Delsarte–Yudin bounds for 11 particles on the sphere S² with the soft-core repulsion 1/(1 + (r/0.8)⁶)

N = 11 classical particles lie on the unit sphere in ℝ³, and r is the chord between two. The energy E sums 1/(1 + (r/0.8)⁶) over all 55 pairs, and E₀ is its minimum. Particles may coincide.

Bounds are rounded outwards (lower ones down, upper ones up). Gaps and the slack on the trial come from the printed bounds, and shares of the slack are rounded so that they add up.

Write 1/(1 + (r/0.8)⁶) as f(t), with t = x·y = 1 − r²/2. The zonal polynomials of S² are P₁ = t, P₂ = (3t² − 1)/2, P₃ = (5t³ − 3t)/2, P₄ = (35t⁴ − 30t² + 3)/8, P₅ = (63t⁵ − 70t³ + 15t)/8, … By the addition theorem, each structure factor S_k = 1 + (2/11) Σ_pairs P_k(t) is a sum of squares. For h = Σ c_k P_k,
E = 60.5 c₀ − 5.5 h(1) + Σ_pairs (f − h) + 5.5 Σ_(k≥1) c_k S_k,
so E₀ ≥ 60.5 c₀ − 5.5 h(1) if h ≤ f and c₁, c₂, … ≥ 0. Numerically f = 0.191 + 0.413 P₁ + 0.377 P₂ + 0.197 P₃ + 0.0199 P₄ − 0.0777 P₅ − 0.0919 P₆ − 0.0587 P₇ + … The negative P₅ term rules out h = f.

Linear programs find h, and interval arithmetic proves h ≤ f. The dual optimum (uncertified) gives a particle w partners at each contact point t, and its first negative S_k shows the least degree worth trying next.
degree | t (w) with w ≥ 0.01 | f(t) | lower bound | next S_k ≤ −0.002 (k ≤ 30) | seconds
1 | −0.1 (10) | 0.024 | 1.32 | S₂ = −3.9 | 0.05
2 | −1 (2.4), 0.185 (7.6) | 0.004, 0.057 | 2.43 | S₃ = −3.4 | 0.06
3 | −0.651 (4.6), 0.366 (5.4) | 0.007, 0.114 | 3.573 | S₄ = −1.2 | 0.06
4 | −1 (0.73), −0.52 (4.3), 0.385 (4.9), 1 (0.05) | 0.004, 0.009, 0.123, 1 | 3.859 | S₇ = −1.0 | 0.05
7 | −0.95 (1), −0.492 (4.1), 0.39 (4.9), 1 (0.04) | 0.004, 0.01, 0.126, 1 | 3.871 | S₈ = −0.83 | 0.06
9 | −0.995 (0.58), −0.696 (1.6), −0.422 (2.9), 0.392 (4.8), 1 (0.05) | 0.004, 0.007, 0.011, 0.127, 1 | 3.884 | S₁₄ = −0.31 | 0.07
14 | −1 (0.52), −0.902 (0.11), −0.687 (1.6), −0.42 (2.9), 0.392 (4.8), 1 (0.05) | 0.004, 0.005, 0.007, 0.011, 0.127, 1 | 3.884 | S₂₃ = −0.016 | 0.08
23 | −1 (0.52), −0.898 (0.11), −0.687 (1.6), −0.42 (2.9), 0.392 (4.8), 1 (0.05) | 0.004, 0.005, 0.007, 0.011, 0.127, 1 | 3.884 | – | 0.1

The best of 300 descents has, numerically, the point group C2v and 5 kinds of site (4 + 2 + 2 + 2 + 1), with t from −0.999 to 0.511. Its S_k start 0.00063, 0.0096, 0.024, 0.13, 1.2, 3.4, 0.27. Its verified energy gives 3.884 ≤ E₀ ≤ 4.096. Relative to the upper bound, the gap is 68% at degree 1, 41% at 2, 13% at 3, 5.8% at 4, 5.5% at 7, 5.2% at 9, 5.2% at 14 and 5.2% at 23.

A short certificate is exactly
h = 0.15459 + 0.3327 P₁ + 0.3007 P₂ + 0.1653 P₃ + 0.0467 P₄,
with h ≤ f proved on 22 subintervals. It has h(1) = 0.99999 against f(1) = 1, so E₀ ≥ 3.852. Its slack on the trial is 0.244. From unrounded values, the S_k supply 29.3% of that, including S₂ (6.6%), S₃ (8.8%) and S₄ (13.4%). The table shares out the rest, assigning the trial's pairs to the nearest local minimum of f − h.
t | P₁, P₂, P₃, P₄ | f | h | pairs | share of slack
−1 | −1, 1, −1, 1 | 0.00408 | 0.00399 | 6 | 4.2%
−0.52 | −0.52, −0.094, 0.428, −0.319 | 0.00924 | 0.00912 | 22 | 6.7%
0.385 | 0.385, −0.278, −0.435, −0.085 | 0.12348 | 0.12335 | 27 | 59.8%
1 | 1, 1, 1, 1 | 1.00000 | 0.99999 | 0 | 0%

The same h gives E₀ ≥ 0.077295N² − 0.499995N for every N.
N | lower | trial's sites × occupancy | upper
9 | 1.760 | 9×1 | 1.931
10 | 2.729 | 10×1 | 2.845
11 | 3.852 | 11×1 | 4.096
12 | 5.1305 | 12×1 | 5.2195
13 | 6.562 | 1×2 + 11×1 | 6.975